Certified bond orders and spin correlations of a C₁₀H₁₀ hydrocarbon with one triangle in the Hubbard model

The molecule is C₁₀H₁₀, with the SMILES C=CC(C=C)=C1C(=C)C1=C. Its 10 carbons, numbered in that order, have one π orbital each, and the 10 bonds are 1–2–3–4–5, 6–7–8, 9–10, 3–6, 6–9 and 7–9. The Hamiltonian is H = −t Σ hᵢⱼ + U Σ nᵢ↑nᵢ↓, where hᵢⱼ = Σσ (c†ᵢσ cⱼσ + h.c.) hops along a bond. Here t = 1 and U = 6, so energies are in units of t.

Consider the lowest state of this finite lattice model with 10 π electrons and total spin S = Sᶻ = 0, or the equal mixture if there are several. We bound its expectation values of 12 local operators X, such as h₁₂, n₁↑n₁↓ and S₁·S₂. A bond's order is ⟨hᵢⱼ⟩/2.

Bounds are rounded outwards (lower ones down, upper ones up, after a tiny safety margin that can shift even round values). Ratios and percentages come from the printed numbers.

The Hückel levels are −2.490, −1.709, −1, −0.618, −0.341, 0.278, 1, 1.207, 1.618 and 2.056, so 10 free electrons close a shell below a gap of 0.619. Atom by atom, the frontier orbitals are (0.43, 0.15, −0.38, 0.15, 0.43, −0.42, 0.12, 0.34, 0.12, 0.34) at −0.341 and (0.38, −0.10, −0.35, −0.10, 0.38, 0.31, 0.13, −0.47, 0.13, −0.47) at 0.278. A Lanczos vector of spin 0 over 63,504 determinants shows that the lowest singlet has ⟨H⟩ ≤ −4.1023, against −2.9404 for the best determinant found, a correlation energy of 1.1619. So that singlet's ⟨X⟩ lies between the least and greatest values over all moments that obey its ceiling on ⟨H⟩, make ⟨A†B⟩ a positive semidefinite matrix, and have ⟨A†Z⟩ = 0 for Z = Σnᵢ − 10 and the total Sᶻ and S⁺. They are also invariant under spin rotations and the four permutations of the atoms that preserve H. A and B run over 1, cᵢσ, nᵢ, nᵢ↑nᵢ↓, cᵢ↑cᵢ↓ and the spins Sᵢ and the families below, together with adjoints, spin-rotated images and i ↔ j.

level | added | moments | ⟨H⟩ ≥ | room under the ceiling | room/correlation energy | seconds for all X
1 | nᵢ↓cᵢ↑ on the 10 atoms | 214 | −5.1333 | 1.0310 | 89% | 3.4
2 | Sᶻᵢcⱼ↑ + S⁻ᵢcⱼ↓ on the 10 bonds; Sᶻᵢcₖ↑ + S⁻ᵢcₖ↓ on the 11 pairs i, k two bonds apart | 718 | −4.2518 | 0.1495 | 13% | 23
3 | nᵢcⱼ↑ on the 10 bonds; S⁺ᵢcⱼ↓ on the 10 bonds; c†c and cc on all 45 pairs (the D, Q and G conditions) | 1796 | −4.2276 | 0.1253 | 11% | 260
4 | stationarity conditions, ⟨[H, A†B]⟩ = 0, true of any eigenstate, for A and B of the form cᵢ↑ or nᵢ↓cᵢ↑ | 1813 | −4.2083 | 0.1060 | 9.1% | 290

Each end of each interval on ⟨X⟩ has its own verified certificate.

X | free electrons | level 1 | level 2 | level 3 | level 4 | symmetry-averaged trial state
h₁₂ | 1.762 | [0.02, 1.73] | [0.64, 1.34] | [0.671, 1.305] | [0.837, 1.103] | 1.030
h₂₃ | 0.900 | [−0.08, 1.35] | [0.29, 0.95] | [0.317, 0.918] | [0.382, 0.773] | 0.552
h₃₆ | 1.294 | [−0.49, 1.72] | [0.38, 1.34] | [0.430, 1.298] | [0.569, 1.133] | 0.894
h₆₇ | 0.857 | [−0.11, 1.31] | [0.25, 0.89] | [0.270, 0.862] | [0.339, 0.756] | 0.488
h₇₈ | 1.617 | [−0.02, 1.67] | [0.61, 1.33] | [0.646, 1.298] | [0.780, 1.097] | 1.021
h₇₉ | 0.753 | [−0.50, 1.68] | [0.04, 0.99] | [0.062, 0.932] | [0.159, 0.791] | 0.442
h₁₂ − h₇₉ | 1.009 | [−1.11, 1.74] | [−0.08, 1.09] | [−0.014, 1.054] | [0.197, 0.859] | 0.588
n₁↑n₁↓ | 0.257 | [−0.01, 0.22] | [0.008, 0.098] | [0.0105, 0.0902] | [0.0313, 0.0561] | 0.0410
n₃↑n₃↓ | 0.264 | [−0.01, 0.41] | [0.016, 0.177] | [0.020, 0.164] | [0.055, 0.114] | 0.075
S₁·S₂ | −0.291 | [−0.75, 0.75] | [−0.68, −0.38] | [−0.673, −0.411] | [−0.658, −0.444] | −0.602
S₁·S₃ | −0.0001 | [−0.74, 0.74] | [−0.09, 0.21] | [−0.054, 0.201] | [−0.024, 0.193] | 0.134
S₇·S₉ | −0.053 | [−0.74, 0.74] | [−0.42, 0.17] | [−0.389, 0.146] | [−0.355, 0.130] | −0.102

Level 1 proves that the interaction lowers ⟨n₁↑n₁↓⟩. Level 2 proves that the interaction lowers ⟨S₁·S₂⟩ and that the interaction lowers ⟨n₃↑n₃↓⟩. Level 4 proves that bond 1–2 has a higher order than 7–9. No level proves that the spins on atoms 1 and 3 are ferromagnetically correlated, as in the trial state. Subtracting level 4's intervals of h₁₂ and h₇₉ would give [0.046, 0.944], 1.36 times as wide as bounding the difference itself. Stationarity narrows the intervals by 9% for S₇·S₉ up to 69% for n₁↑n₁↓.

A worse trial state raises the ceiling. At level 3 the interval for h₇₉ then grows like this:

ceiling raised by | room | interval | width/√room
0 | 0.1253 | [0.062, 0.932] | 2.5
0.1 | 0.2253 | [−0.042, 1.103] | 2.4
0.4 | 0.5253 | [−0.250, 1.432] | 2.3
2 | 2.1253 | [−0.986, 1.967] | 2.0

From the first row to the third, the width goes as the room to the power 0.46, near the ½ expected if the least energy at fixed ⟨X⟩ is quadratic in ⟨X⟩.